An exciton in a polarizable monolayer in a magnetic field

The Rytova–Keldysh attraction with screening length r₀ = 10 is v = ∫₀^∞ e^(−t) dt/√(r² + 100t²). In excitonic units the relative motion in the continuum plane has H = −½∇² + V, with V = −v + 0.125r² for equal masses and zero pseudomomentum in a field B = 1. Enclose E, the second level with angular momentum m = 1.

Bounds are rounded outwards (lower ones down, upper ones up), and coefficients so as to lower each tangent and raise the parabola. Gaps and percentages come from the printed numbers.

On radial functions, with measure r dr, H = −½(d²/dr² + (1/r)d/dr) + 0.5/r² + V. Near 0, v ≈ 0.1 ln(11.23/r) + 0.01r, and far out v ≈ 1/r − 100/r³. Since V ≥ −1/r, the Coulomb level with one node, n = 5/2, gives E ≥ −1²/(2·2.5²) = −2/25. V is convex in 1/r, so it lies above its tangent at r = 2.2, 1.716 − 2.846/r. Hence E ≥ 1.716 − 2.846²/(2·2.5²) ≥ 1.068. V is concave in r², so it lies below the parabola −0.198 + 0.1298r² that touches at r = 2.9. Its frequency is ω = √0.2596, so E ≤ −0.198 + 4ω ≤ 1.841.

Some values, each from the unrounded v:
r | r·v | V | tangent | parabola
0.08 | 0.0396 | −0.494 | −33.9 | −0.197
0.3 | 0.110 | −0.354 | −7.77 | −0.186
0.6 | 0.179 | −0.254 | −3.03 | −0.151
1 | 0.251 | −0.126 | −1.13 | −0.0682
2 | 0.379 | 0.310 | 0.293 | 0.321
3 | 0.470 | 0.968 | 0.767 | 0.970
4 | 0.538 | 1.87 | 1.00 | 1.88
6 | 0.637 | 4.39 | 1.24 | 4.47
10 | 0.755 | 12.4 | 1.43 | 12.8

Temple's E ≥ ⟨H⟩ − variance/(ρ − ⟨H⟩) needs a floor ρ under all but two levels of m = 1. The tangent at r = 2.6, with n = 7/2, gives 2.448 − 4.605²/(2·3.5²) ≥ 1.582, which is below E. Counting nodes in a staircase below V gives ρ = 2.79.

Lehmann's and Ritz's bounds from r (1 + αr)exp(−αr), with a geometric sequence of α chosen afresh in each row. The moments (uncertified) are Ritz's, and the variance is that of the mixture with the highest Temple bound. Gaps are relative to the last ⟨v⟩.
functions | first α | ratio | ⟨r⟩ | ⟨v⟩ | variance | lower | upper | gap/⟨v⟩ | seconds, given the α
2 | 1.4 | 1.2 | 2.40 | 0.199 | 0.67 | 1.14 | 2.04 | 4.9 | 0.01
3 | 1.7 | 1.2 | 2.46 | 0.190 | 0.24 | 1.64 | 1.89 | 1.4 | 0.01
4 | 2 | 1.2 | 2.36 | 0.191 | 0.18 | 1.70 | 1.87 | 0.93 | 0.01
6 | 2 | 1.2 | 2.59 | 0.183 | 0.026 | 1.801 | 1.829 | 0.15 | 0.02
9 | 1 | 1.2 | 2.56 | 0.183 | 0.0025 | 1.8154 | 1.8178 | 0.013 | 0.02
13 | 0.9 | 1.2 | 2.56 | 0.183 | 2.3e-4 | 1.81722 | 1.81742 | 0.0011 | 0.03
18 | 1 | 1.2 | 2.56 | 0.183 | 7.9e-5 | 1.817345 | 1.817396 | 2.8e-4 | 0.04

So 1.817345 ≤ E ≤ 1.817396. Half of the variance comes from r < 0.64 with two functions, and from r < 3.7 with 18. Relative to ⟨v⟩, the earlier lower bounds fall short of the best upper one by 1040% (Coulomb) and 410% (tangent).

Some low levels:
m, level | tangent | parabola | lower | upper
0, 1 | −0.0055 | 0.2786 | 0.25041 | 0.25043
1, 1 | 0.5372 | 0.8099 | 0.79680 | 0.79682
0, 2 | 0.5372 | 1.3271 | 1.29532 | 1.29542
2, 1 | 1.068 | 1.3271 | 1.31862 | 1.31865
1, 2 | 1.068 | 1.841 | 1.81734 | 1.81740
0, 3 | 1.068 | 2.349 | 2.3149 | 2.3163
So 2p lies at least 0.498 below 2s.